Enclosing the natural occupation numbers of CuCO⁺

CuCO⁺ is linear, in the order Cu–C–O along z. It has Cu–C = 1.92 Å and C–O = 1.12 Å. Ĥ is the Coulomb Hamiltonian of 10 electrons (32 more are frozen) in 9 orbitals: 1δ⁴ 4π⁴ 11σ² of Hartree–Fock (RHF) in def2-TZVP, and the span of their 4 most occupied MP2 natural virtuals. Its rounded integrals define a finite-basis problem, not the continuum one. Energies are in mEh, with totals counted from E(RHF) = −1751.491 Eh. The Fock levels are 1δ −793 (100% on Cu), 4π −785 (94% on Cu), 11σ −743 (76% on Cu), 5π 1244 and 2δ 1501. Percentages are uncertified weights of orbitals on atoms and, below, of vectors in excitations i → a of the RHF determinant (only the largest are listed).

ψ is the lowest of 1368 ¹A₁ states (in C₂v), and n₁ ≥ … ≥ n₉ are the eigenvalues of its spin-summed one-electron density matrix. Given sharp floors L under its energy and β under the next level, bound them from the energies E and occupations of trial states φ: the normalized Møller–Plesset wavefunctions through a given order. Bounds are rounded outwards. Widths are taken from the printed bounds; other table entries, intermediate steps and diagnostics use unrounded values.

As an exception, sums of occupations come from their rounded bounds. The margin (±) from Weyl's inequality is rounded up.

The second ¹A₁ level (97% 4π → 5π), rounded down, is β = 1310. A verified Cholesky factorization of Ĥ − β plus a rank-one term proves that only ψ lies below it (this step needs the whole matrix, and is not timed below). A converged Temple bound gives L ≈ −138.920. By Eckart, the angle between φ and ψ has sin²θ ≤ (E − L)/(β − L). Half of any orbital's occupation is a probability, sin²α, and no measurement separates two states by more than their angle, so α moves by at most θ. By min–max this holds for each n_k.

Order 2 lies 3.9523 above L, so θ ≤ arcsin √(3.9523/1448.920) ≈ 0.05226. Its n₆ = 0.0137 has α = 0.0828, so ψ's lies between 2 sin²(0.0828 − θ) and 2 sin²(0.0828 + θ), in [0.001, 0.037]. Its n₅ = 1.9864 has α = 1.4881, so ψ's lies between 2 sin²(1.4881 − θ) and 2 sin²(1.4881 + θ), in [1.963, 1.999]. Weyl's inequality with the trace distance gives only n₆ = 0.0137 ± 0.105, which does not even prove it positive. The last column divides by the uncertified true n₆ = 0.0148.
φ | dimension | ms to find φ | E − L | θ ≤ | true θ (uncertified) | n₅ of φ | of ψ | n₆ of φ | of ψ | width/n₆
RHF | 1 | <0.1 | 139 | 0.315 | 0.17 | 2 | [1.808, 2] | 0 | [0, 0.192] | 13
order 1 | 66 | 1 | 13.5 | 0.0969 | 0.041 | 1.9825 | [1.928, 2] | 0.0176 | [0, 0.072] | 4.9
order 2 | 717 | 2 | 3.95 | 0.0523 | 0.022 | 1.9864 | [1.963, 1.999] | 0.0137 | [0.001, 0.037] | 2.4
order 3 | 1322 | 3 | 1.68 | 0.0341 | 0.014 | 1.9847 | [1.970, 1.995] | 0.0154 | [0.005, 0.030] | 1.7
order 4 | 1368 | 4 | 0.697 | 0.0220 | 0.0092 | 1.9856 | [1.977, 1.993] | 0.0144 | [0.007, 0.023] | 1.1
order 6 | 1368 | 5 | 0.109 | 0.00866 | 0.0035 | 1.9854 | [1.9823, 1.9883] | 0.0146 | [0.0118, 0.0178] | 0.41
order 8 | 1368 | 7 | 0.0145 | 0.00317 | 0.0013 | 1.9854 | [1.9842, 1.9865] | 0.0147 | [0.0136, 0.0159] | 0.16

With order 8's θ ≤ 0.00317:
occupation | φ's natural orbital | in φ | α | in ψ
n₁ | 100% 11σ | 1.9997 | 1.5595 | [1.99958, 1.99987]
n₂, n₃ | 100% 1δ | 1.9854 | 1.4852 | [1.9842, 1.9865]
n₄, n₅ | 100% 4π | 1.9854 | 1.4851 | [1.9842, 1.9865]
n₆, n₇ | 100% 5π | 0.0147 | 0.0859 | [0.0136, 0.0159]
n₈, n₉ | 100% 2δ | 0.0147 | 0.0857 | [0.0136, 0.0158]

The weak occupations, from n₆ on, add up to [0.0544, 0.0634], while 10 less the others gives [0.0541, 0.0637]. Provably none lies between 0.02 and 1.98, a common rule for choosing active orbitals. Lowering L by 0.1 would widen n₆ to [0.0118, 0.0180], by 1 to [0.007, 0.026] and by 10 to [0, 0.057].

Varying C–O, with new orbitals, order 8 gives:
C–O | E − L | β − L | θ ≤ | n₅ of φ | of ψ | n₆ of φ | of ψ
1.00 Å | 0.0215 | 1479 | 0.00381 | 1.9849 (4π) | [1.9835, 1.9862] | 0.0152 (5π) | [0.0138, 0.0166]
1.12 Å | 0.0145 | 1449 | 0.00317 | 1.9854 (4π) | [1.9842, 1.9865] | 0.0147 (5π) | [0.0136, 0.0159]
1.20 Å | 0.00204 | 1373 | 0.00122 | 1.9857 (1δ) | [1.98527, 1.98610] | 0.0143 (2δ) | [0.01389, 0.01473]
1.30 Å | 0.000219 | 418 | 0.000724 | 1.9616 (4π) | [1.96117, 1.96198] | 0.0386 (5π) | [0.03815, 0.03895]